Stability against breakup of charges (+2, −1, −1, −1, +1) of masses (10, 5, 3, 2, 1)

Five point charges move in continuous three-dimensional space, with H = Σ pᵢ²/2mᵢ + Σᵢ<ⱼ qᵢqⱼ/rᵢⱼ and ħ = 1. Particles 1 to 5 have charges +2, −1, −1, −1, +1 and masses 10, 5, 3, 2, 1. E is the bottom of the spectrum, at zero total momentum. Labels such as 12 name groups of particles. Is there a bound state, and by how much?

All bounds are rounded outwards (lower ones down, upper ones up). Percentages come from the printed numbers and, except the first trial function's, are rounded down.

By the HVZ theorem the continuum starts at the lowest breakup into two fragments. A trial energy proves binding only against lower bounds on those. A fragment with no attraction counts as 0, and a pair with attraction −g/r and ν = 1/mᵢ + 1/mⱼ has −g²/(2ν). Triples are bounded below by a verified local energy (Barta) or by their pairs, and quadruples by a splitting into triples. Upper bounds come from Gaussians or from their own breakups. Rounded outwards:
12: g = 2, ν = 0.3, energy [−6.66667, −6.66666]
13: g = 2, ν = 13/30, energy [−4.61539, −4.61538]
14: g = 2, ν = 0.6, energy [−3.33334, −3.33333]
25: g = 1, ν = 1.2, energy [−0.41667, −0.41666]
35: g = 1, ν = 4/3, energy −0.375
45: g = 1, ν = 1.5, energy [−0.33334, −0.33333]
123: [−8.35952, −8.33979], at least 25% below its pair 12
124: [−7.75592, −7.71343], at least 15% below its pair 12
125: [−6.67680, −6.66666], not shown to be below its pair 12
134: [−5.85084, −5.83992], at least 26% below its pair 13
135: [−4.62188, −4.61538], not shown to be below its pair 13
145: [−3.33844, −3.33333], not shown to be below its pair 14
235: [−0.43132, −0.42895], at least 2.9% below its pair 25
245: [−0.42161, −0.41783], at least 0.27% below its pair 25
345: [−0.38386, −0.38134], at least 1.6% below its pair 35
1234: [−8.47169, −8.33979]
1235: [−8.41776, −8.33979]
1245: [−7.76489, −7.71347]
1345: [−5.89282, −5.83997]
2345: [−0.58566, −0.42895]

The breakups are:
fragments | their charges | energy
123 + 45 | 0, 0 | [−8.69286, −8.67312]
1235 + 4 | +1, −1 | [−8.41776, −8.33979]
1234 + 5 | −1, +1 | [−8.47169, −8.33979]
124 + 35 | 0, 0 | [−8.13092, −8.08843]
1245 + 3 | +1, −1 | [−7.76489, −7.71347]
345 + 12 | −1, +1 | [−7.05053, −7.04800]
125 + 34 | +2, −2 | [−6.67680, −6.66666]
134 + 25 | 0, 0 | [−6.26751, −6.25658]
1345 + 2 | +1, −1 | [−5.89282, −5.83997]
245 + 13 | −1, +1 | [−5.03700, −5.03321]
135 + 24 | +2, −2 | [−4.62188, −4.61538]
235 + 14 | −1, +1 | [−3.76466, −3.76228]
145 + 23 | +2, −2 | [−3.33844, −3.33333]
2345 + 1 | −2, +2 | [−0.58566, −0.42895]
234 + 15 | −3, +3 | 0
The lowest is 123 + 45.

A first trial function is exp(−Σ aᵢⱼrᵢⱼ²), with a₁₂ = 12, a₁₃ = 2.3, a₁₄ = 0.021, a₂₅ = 0.0031, a₃₅ = 0.0020, a₄₅ = 0.12 and the rest zero. Its kinetic energy is (3/2)Σaν ≈ (3/2)(12 × 0.3 + 2.3 × 13/30 + 0.021 × 0.6 + 0.0031 × 1.2 + 0.0020 × 4/3 + 0.12 × 1.5) ≈ 7.19. Each ⟨1/r⟩ is √(8/(πΩ)), where Ω is the pair's resistance in a network of conductances aᵢⱼ: Ω₁₂ = 0.08331, Ω₁₃ = 0.4344, Ω₁₄ = 38.63, Ω₁₅ = 43.54, Ω₂₃ = 0.5177, Ω₂₄ = 38.69, Ω₂₅ = 43.60, Ω₃₄ = 39.00, Ω₃₅ = 43.89, Ω₄₅ = 8.058. The potential energy is −2 × 5.529 − 2 × 2.421 − 2 × 0.2567 + 2 × 0.2418 + 2.218 + 0.2565 − 0.2417 + 0.2555 − 0.2409 − 0.5622 ≈ −14.24. The total, about −7.05, is 19% short of −8.69286.

Sums of such Gaussians, with every aᵢⱼ locally optimized as a random search adds terms, under a growing cap on their widths, give in ball arithmetic the upper bounds U. Margins are relative, and rounded down.
Gaussians | U | margin below −8.69286 | below −8.67312 (no proof) | seconds
1 | −7.085 | −18.5% | −18.4% | 0.08
4 | −8.408 | −3.28% | −3.06% | 0.4
12 | −8.621 | −0.827% | −0.601% | 1.2
35 | −8.66803 | −0.286% | −0.0587% | 2.8
100 | −8.67303 | −0.229% | −0.00104% | 7.0
300 | −8.67325 | −0.226% | 0.00149% | 25

The best U is 1.3×10⁻⁴ below the fragments' own upper bound, but two upper bounds prove nothing. Binding stays unproved until 123 + 45 can be shown to lie above −8.67325. A separate splitting of H into triples gives E ≥ −9.196, so the binding energy is at most 0.523.

In the last trial state (⟨1/r⟩ is rounded so as to raise the energy, and ⟨r⟩ is uncertified):
pairs | qᵢqⱼ | ⟨1/r⟩ | ⟨r⟩ | ⟨r⟩ of the pair alone
12 | −2 | 6.2247 | 0.247 | 0.225
13 | −2 | 3.3879 | 0.466 | 0.325
14 | −2 | 0.0080354 | 158 | 0.450
15 | +2 | 0.0080351 | 158 | –
23 | +1 | 2.5455 | 0.537 | –
24 | +1 | 0.0080354 | 158 | –
25 | −1 | 0.0080350 | 158 | 1.80
34 | +1 | 0.0080354 | 158 | –
35 | −1 | 0.0080349 | 158 | 2.00
45 | −1 | 0.66666 | 2.25 | 2.25